Free energy of the spin-½ Ising antiferromagnet in a tilted field on the dual bow-tie lattice with two types of bond at T = 2

The infinite dual bow-tie lattice has sites A, B and C in each cell (x,y). With a bare letter meaning cell 0, the bonds of type 1 are the translates of A–B, A–B(1,0), B–C and B–C(−1,0); those of type 2 are the translates of A–C(0,−1). Each site has Pauli matrices X, Y, Z, and H is the sum of ZᵢZⱼ over bonds of type 1, (1/2) ZᵢZⱼ over bonds of type 2 and −Xᵢ − 2 Zᵢ over sites. Bound f = −T ln tr e^(−H/T) per site.

Bounds are rounded outwards (lower ones down, upper ones up). Gaps and their scale Δ come from the printed numbers, and Δ is rounded up.

Cover the lattice with copies of a tile of N sites. The product of their Gibbs states gives Nf ≤ −T ln tr e^(−H_tile/T) + ⟨cut bonds⟩ (Gibbs–Bogoliubov).

The tile 1 = A, 2 = B, 3 = C has these levels.
−5.573, −3.656, −√5, −2.139, 0.648, √5, 2.268, 8.452
With them unrounded, the trace is e^(2.786) + e^(1.83) + e^(1.12) + e^(1.07) + e^(−0.32) + … ≈ 29.804, and the cut bonds add 0.5027, so f ≤ −2.0955.

These are the bounds from the tiles found to keep the most squared coupling, with times that leave out that search.
N | bonds kept | f ≤ | time
3 | 2 of 5 | −2.0955 | 0.01 s
6 | 6 of 10 | −2.1753 | 0.02 s
9 | 10 of 15 | −2.2051 | 0.3 s

Now order the sites by y, then x, then letter. Give each a shield, a few earlier sites, and let h be its bonds to earlier sites plus its field. By strong subadditivity, f is at least the mean over sites of ⟨h⟩ − T[S(site and shield) − S(shield)]. Each term alone is at least −T ln λmax(R), where R is e^(−h/T) traced over the site.
A has the earlier neighbour C(0,−1), and R has eigenvalues 2.869, 4.103. Its shield then grows by C(−1,0), A(−1,0), C(1,−1).
B has the earlier neighbours A, C(−1,0), A(−1,0), and R has eigenvalues 2.521 (×4), 5.066 (×3), 12.88. Its shield then grows by C(1,−1).
C has the earlier neighbour B, and R has eigenvalues 2.521, 5.066. Its shield then grows by A, C(1,−1), C(−1,0).
So −(2/3) ln(4.103 × 12.88 × 5.066) gives f ≥ −3.73. The Markov entropy decomposition instead minimizes that mean over density matrices that agree wherever their images under H's symmetries overlap, with shields grown to k sites. Its gap to the best tiling's f ≤ −2.2051 is given relative to Δ = 0.906, the most that the best lower bound lets f lie below −T ln 2.
k | unknown averages | f ≥ | gap/Δ | time
1 | 110 | −2.4201 | 24% | 0.2 s
2 | 129 | −2.3359 | 14% | 0.2 s
3 | 276 | −2.2950 | 9.9% | 0.4 s
4 | 1102 | −2.2915 | 9.5% | 8 s

These are some uncertified averages in the density matrices that attain those bounds, with a dash where none of them holds the sites.
average | k = 1 | k = 2 | k = 4
⟨ZZ⟩ on A, B | −0.543 | −0.426 | −0.387
⟨ZZ⟩ on A, C(0,−1) | 0.109 | 0.145 | 0.232
⟨X⟩ on A | 0.304 | 0.339 | 0.349
⟨Z⟩ on A | 0.476 | 0.520 | 0.568
⟨X⟩ on B | 0.347 | 0.368 | 0.381
⟨Z⟩ on B | −0.122 | −0.114 | −0.155
⟨ZZ⟩ on A, C(−1,0) | 0.901 | 0.421 | 0.427
⟨ZZ⟩ on C(0,−1), C(−1,0) | – | 0.044 | 0.270
⟨ZZ⟩ on A, A(−1,0) | 0.901 | 0.880 | 0.426

With translations as the only lattice symmetry, k = 2 gives −2.3550. For comparison, the high-temperature series −T ln 2 − (77/24)T⁻¹ + 6T⁻² − (6335/576)T⁻³ is no bound. It is set beside the bounds on f here.
T | k = 2 ≥ | tiles ≤ | series
8 | −5.898 | −5.851 | −5.874
4 | −3.376 | −3.289 | −3.372
2 | −2.336 | −2.205 | −2.865
1 | −2.046 | −1.913 | −8.900
1/2 | −2.018 | −1.879 | −70.749